Grand potential of free fermions on a three-dimensional net with coordination 3, 5 and 6 at T = 1/2

The infinite net has sites A to E in each cell (r₁,r₂,r₃). The bonds are A–A(1,0,0), A–C, A–C(0,0,−1), A–D, A–D(0,0,−1), B–B(1,0,0), B–C, B–E, B–E(0,0,−1), D–E(0,−1,0), E–E(1,0,0) and their translates, where a bare letter means cell 0. Spinless fermions hop with the one-particle matrix h, whose elements are −1 on every bond, with site energies 2 measured from the chemical potential. With Boltzmann's constant 1, bound W = 1 − T ln 2 − Ω, where Ω is the grand potential per site.

Bounds are rounded outwards (lower ones down, upper ones up), and the gaps between them come from the printed numbers. The factor by which the site weights grow is rounded up to a multiple of 1/2.

Over h's eigenvalues ε, Ω = ⟨ε⟩/2 − T⟨ln 2cosh(ε/2T)⟩. So W is the mean of g(x) = (1/2) ln cosh(√x) over the spectrum of x = h². As a sum of T ln(1 + x/ν²) over Matsubara frequencies ν, g has derivatives of alternating sign. The absolute entries of h map the site weights (3, 3, 2, 2, 3) to (20, 20, 13, 13, 20), at most 7 times as much, so x ≤ 49.

Summing the squares in a row of hᵏ gives the diagonal of h²ᵏ.
At A, h²: 2² + 6×1² = 10; h⁴: 10² + 6×4² + 2×2² + 14×1² = 218; h⁶: 44² + 2×23² + 4×21² + 2×12² + 14×6² + 4×4² + 14×2² + 14×1² = 5684.
At B and E, h²: 2² + 5×1² = 9; h⁴: 9² + 5×4² + 4×2² + 10×1² = 187; h⁶: 38² + 4×23² + 19² + 4×12² + 10×6² + 8×3² + 12×2² + 10×1² = 4987.
At C and D, h²: 2² + 3×1² = 7; h⁴: 7² + 3×4² + 2² + 12×1² = 113; h⁶: 26² + 2×21² + 19² + 12² + 12×6² + 2×3² + 11×2² + 18×1² = 2575.

For k = 0, 1, …, the moments mₖ = ⟨xᵏ⟩ begin 1, 42/5, 818/5, 20808/5, 605138/5, 19103912/5, 637766408/5, 4434257212. The means of (49 − x)xᵏ begin 203/5, 248, 19274/5, 414454/5, 2109570, 59665056.

A Gauss, Radau or Lobatto rule replaces the spectrum by a few weighted nodes with the same moments up to order K, fixing none, one or both ends of x's range as nodes. The others are the roots of a polynomial that is orthogonal under the weight which vanishes at those ends. The rule integrates a Hermite interpolant of g, whose remainder has one sign, so rules with a node at 0 give lower bounds and the others upper bounds.
K = 1: Lobatto gives (29/35) g(0) + (6/35) g(49), so W ≥ 0.540.
   Gauss gives g(42/5), so W ≤ 1.105.
K = 2: Radau gives 0.5687 g(0) + (882/2045) g(409/21), so W ≥ 0.802.
   Radau gives 0.94657 g(1240/203) + 0.05343 g(49) ≈ 0.8450 + 0.1685, so W ≤ 1.014.
K = 3: Lobatto gives 0.50296 g(0) + 0.47689 g(9637/620) + 0.020151 g(49) ≈ 0 + 0.7749 + 0.0635, so W ≥ 0.838.
   Gauss, from the roots of 1163x² − 34842x + 102406, gives 0.7817 g(3.303) + 0.2183 g(26.66) ≈ 0.450 + 0.488, so W ≤ 0.938.
K = 4: Radau, from the roots of 51203x² − 2098713x + 15507505, gives 0.4034 g(0) + 0.4751 g(9.671) + 0.1215 g(31.32) ≈ 0 + 0.5746 + 0.2979, so W ≥ 0.872.
   Radau, from the roots of 395837x² − 10039067x + 23739314, gives 0.7245 g(2.639) + 0.2669 g(22.72) + 0.008648 g(49) ≈ 0.3512 + 0.5436 + 0.0273, so W ≤ 0.923.

Gaps are relative to the last row's midpoint, W ≈ 0.895, and some odd K are skipped.
K | W ≥ | W ≤ | gap/W
5 | 0.880 | 0.908 | 3.1%
6 | 0.888 | 0.904 | 1.8%
7 | 0.8909 | 0.8990 | 0.91%
8 | 0.8933 | 0.8978 | 0.50%
10 | 0.8947 | 0.8962 | 0.17%
12 | 0.89522 | 0.89571 | 0.055%
14 | 0.89535 | 0.89552 | 0.019%
These rules and 14 exact moments took 0.7 s. The high-temperature series begins 21/10 − 409/60 + 1156/25 − 5143673/12600 ≈ −366.7, with growing terms. At K = 8, knowing only x ≤ 98 gives W ≤ 0.8984, and having no ceiling W ≤ 0.8990, which multiply the gap by 1.1 and 1.3.

Now reverse the hopping's sign on the A–A(1,0,0) bonds.
At A, h²: 2² + 6×1² = 10; h⁴: 10² + 6×4² + 2×2² + 14×1² = 218; h⁶: 44² + 2×23² + 4×21² + 2×12² + 14×6² + 4×4² + 6×2² + 14×1² = 5652.
At B and E, h²: 2² + 5×1² = 9; h⁴: 9² + 5×4² + 4×2² + 10×1² = 187; h⁶: 38² + 4×23² + 19² + 4×12² + 10×6² + 8×3² + 8×2² + 10×1² = 4971.
At C and D, h²: 2² + 3×1² = 7; h⁴: 7² + 3×4² + 2² + 12×1² = 113; h⁶: 26² + 2×21² + 19² + 12² + 12×6² + 11×2² + 20×1² = 2559.
The moments become 1, 42/5, 818/5, 20712/5, 590674/5, 18011112/5, …, first differing at m₃. With the same K for both models, it takes K = 9 to prove that this lowers Ω, by W ≥ 0.89667 against the old bound to more digits, W ≤ 0.89653.